Order of two Bloch levels at Γ in a hexagonal lattice with plane group p6mm

A particle in the infinite continuum has H = −∇² + V, with

V = −0.8 C₁ − 0.8 C₂
C₁ = cos x + cos y + cos(x − y)
C₂ = cos 2x + cos 2y + cos(2x − 2y)

The coordinates are the phases bᵢ·r of the cell's reciprocal basis, so ∇² = ∂x² + ∂x∂y + ∂y², with energies in units of ħ²b₁²/2m. Reciprocal vectors G = (h, j) have integer entries, and |G|² = h² + hj + j².

At Bloch vector k = (0, 0), sector A is even under (x, y) → (−x + y, y), and odd under (−x, −x + y). Sector B is odd under (−x, −x + y) and (x, x − y). Bound their lowest levels, E_A and E_B, and Δ = E_B − E_A.

Bounds are rounded outwards (lower ones down, upper ones up). Percentages and bounds on Δ come from the printed numbers.

Term by term, V ≥ v = −(0.8×3 + 0.8×3) = −4.8.

Sector A has symmetrized waves of kinetic energy 1, 4, 7, …, of which five are needed.

function | kinetic energy t | mean square
f₁ = sin x − sin y − sin(x − y) | 1 | 3/2
f₂ = sin 2x − sin 2y − sin(2x − 2y) | 4 | 3/2
f₃ = sin(3x − 2y) − sin(3x − y) + sin(2x − 3y) − sin(2x + y) − sin(x − 3y) + sin(x + 2y) | 7 | 3
f₄ = sin 3x − sin 3y − sin(3x − 3y) | 9 | 3/2
f₅ = sin 4x − sin 4y − sin(4x − 4y) | 16 | 3/2

C₁f₁ = −f₁ + (1/2) f₂
C₂f₁ = −(1/2) f₁ + (1/2) f₃ + (1/2) f₄
Vf₁ = 1.2 f₁ − 0.4 f₂ − 0.4 f₃ − 0.4 f₄
C₁f₂ = (1/2) f₁ − (1/2) f₃ + (1/2) f₄
C₂f₂ = −f₂ + (1/2) f₅
Vf₂ = −0.4 f₁ + 0.8 f₂ + 0.4 f₃ − 0.4 f₄ − 0.4 f₅

So f₁ has energy θ = 1 + 1.2 = 2.2, and squared couplings (after normalization) w₂ = 0.4² = 0.16, w₃ = 0.4²×2 = 0.32 and w₄ = 0.4² = 0.16. Orthogonal to f₁ and f₂, H ≥ t + v ≥ 7 − 4.8 = 2.2. So E = 1.6 is a lower bound if the Schur complement of H − E on f₁ and f₂ is nonnegative. Each other function lowers that by at most the product of its couplings over t + v − E, which leaves 3/2 × [[a, b], [b, c]], with
a = 0.6 − 0.32/0.6 − 0.16/2.6 ≥ 0.005
c = 3.2 − 0.32/0.6 − 0.16/2.6 − 0.16/9.6 ≥ 2.588
|b| = |−0.4 + 0.32/0.6 − 0.16/2.6| ≤ 0.072
As a > 0 and ac ≥ b², E_A ≥ 1.6. From above, f₁ + u f₂ has energy (2.2 − 0.8 u + 4.8 u²)/(1 + u²), and u = 0.15 gives E_A ≤ 2.14.

Sector B starts at t = 1, 3, 4, …, of which nine are needed.

function | t | mean square
g₁ = cos y − cos(x − y) | 1 | 1
g₂ = cos(2x − y) − cos(x + y) | 3 | 1
g₃ = cos 2y − cos(2x − 2y) | 4 | 1
g₄ = cos(3x − y) − cos(2x + y) | 7 | 1
g₅ = cos(3x − 2y) − cos(x + 2y) | 7 | 1
g₆ = cos(2x − 3y) − cos(x − 3y) | 7 | 1
g₇ = cos 3y − cos(3x − 3y) | 9 | 1
g₈ = cos(4x − y) − cos(3x + y) | 13 | 1
g₉ = cos(4x − 3y) − cos(x + 3y) | 13 | 1

C₁g₁ = −(1/2) g₁ − (1/2) g₂ + (1/2) g₃
C₂g₁ = (1/2) g₁ + g₂ − (1/2) g₄ + (1/2) g₆ + (1/2) g₇
Vg₁ = −0.4 g₂ − 0.4 g₃ + 0.4 g₄ − 0.4 g₆ − 0.4 g₇
C₁g₂ = −(1/2) g₁ − (1/2) g₃ + (1/2) g₄ + (1/2) g₅
C₂g₂ = g₁ − (1/2) g₄ + (1/2) g₆ + (1/2) g₈ + (1/2) g₉
Vg₂ = −0.4 g₁ + 0.4 g₃ − 0.4 g₅ − 0.4 g₆ − 0.4 g₈ − 0.4 g₉

Here θ = 1, and w₂ = 0.4² = 0.16, w₃ = 0.4² = 0.16, w₄ = 0.4² = 0.16, w₆ = 0.4² = 0.16 and w₇ = 0.4² = 0.16. Keeping g₁ and g₂, with E = −0.92 below 4 − 4.8:
a = 1.92 − 0.16/0.12 − 0.32/3.12 − 0.16/5.12 ≥ 0.452
c = 3.92 − 0.16/0.12 − 0.32/3.12 − 0.32/9.12 ≥ 2.449
|b| = |−0.4 + 0.16/0.12 − 0.16/3.12| ≤ 0.883
As a > 0 and ac ≥ b², E_B ≥ −0.92. From above, g₁ + u g₂ has energy (1 − 0.8 u + 3 u²)/(1 + u²), and u = 0.19 gives E_B ≤ 0.93.

So far −3.06 ≤ Δ ≤ −0.67, which already puts B lower. Now let P project on a sector's n functions of least kinetic energy, listed above or not. Ritz's upper bound ignores the rest. Schur's lower bound keeps the couplings to them, but lowers V to −4.8 among them. Aronszajn's lowers W = V + 4.8 ≥ 0 to WP(PWP)⁻¹PW, and also bounds the second level, which Temple's inequality needs.

sector | n | Ritz (upper) | Schur | Aronszajn | Temple | (upper − best lower)/splitting | time
A | 1 | 2.20 | −0.86 | −0.83 | no bound | 242% | 3 ms
A | 3 | 2.097 | 2.002 | 2.004 | 1.993 | 7.4% | 3 ms
A | 7 | 2.06632 | 2.06617 | 2.06617 | 2.06546 | 0.012% | 3 ms
A | 17 | 2.06621170 | 2.06621169 | 2.06621169 | 2.06621168 | 8.0×10⁻⁷% | 3 ms
B | 1 | 1.00 | −1.87 | −1.83 | no bound | 226% | 3 ms
B | 3 | 0.90 | 0.62 | 0.63 | 0.35 | 22% | 3 ms
B | 7 | 0.8159 | 0.8130 | 0.8130 | 0.8034 | 0.23% | 3 ms
B | 18 | 0.814110 | 0.814073 | 0.814073 | 0.813744 | 0.0030% | 3 ms
B | 41 | 0.81408039 | 0.81408038 | 0.81408038 | 0.81408036 | 8.0×10⁻⁷% | 6 ms

Hence −1.25213132 ≤ Δ ≤ −1.25213130, and B is lower. Among all the levels at this k (uncertified), E_A is band 7 and E_B is shared by bands 5 and 6.

First-order perturbation theory gives Δ = −1.2. Second order gives 2.2 − 0.16/3 − 0.32/6 − 0.16/8 ≈ 2.0733 for A, which is provably too high, by about 0.57% of |Δ|. For B it gives 1 − 0.16/2 − 0.16/3 − 0.32/6 − 0.16/8 ≈ 0.7933, which is provably too low, by about 1.7% of |Δ|.

Against E_B ≈ 0.81408, at n = 7 the Ritz value, 0.81583, is 0.00175 too high and the Schur bound, 0.81301, is 0.00107 too low. The omitted part of the state has mean kinetic energy 14 and mean potential 0.1 (uncertified), where the bound assumes −4.8. Giving every omitted function the least of their kinetic energies, 12, makes the Schur bound 0.81201, which multiplies its error by 1.9.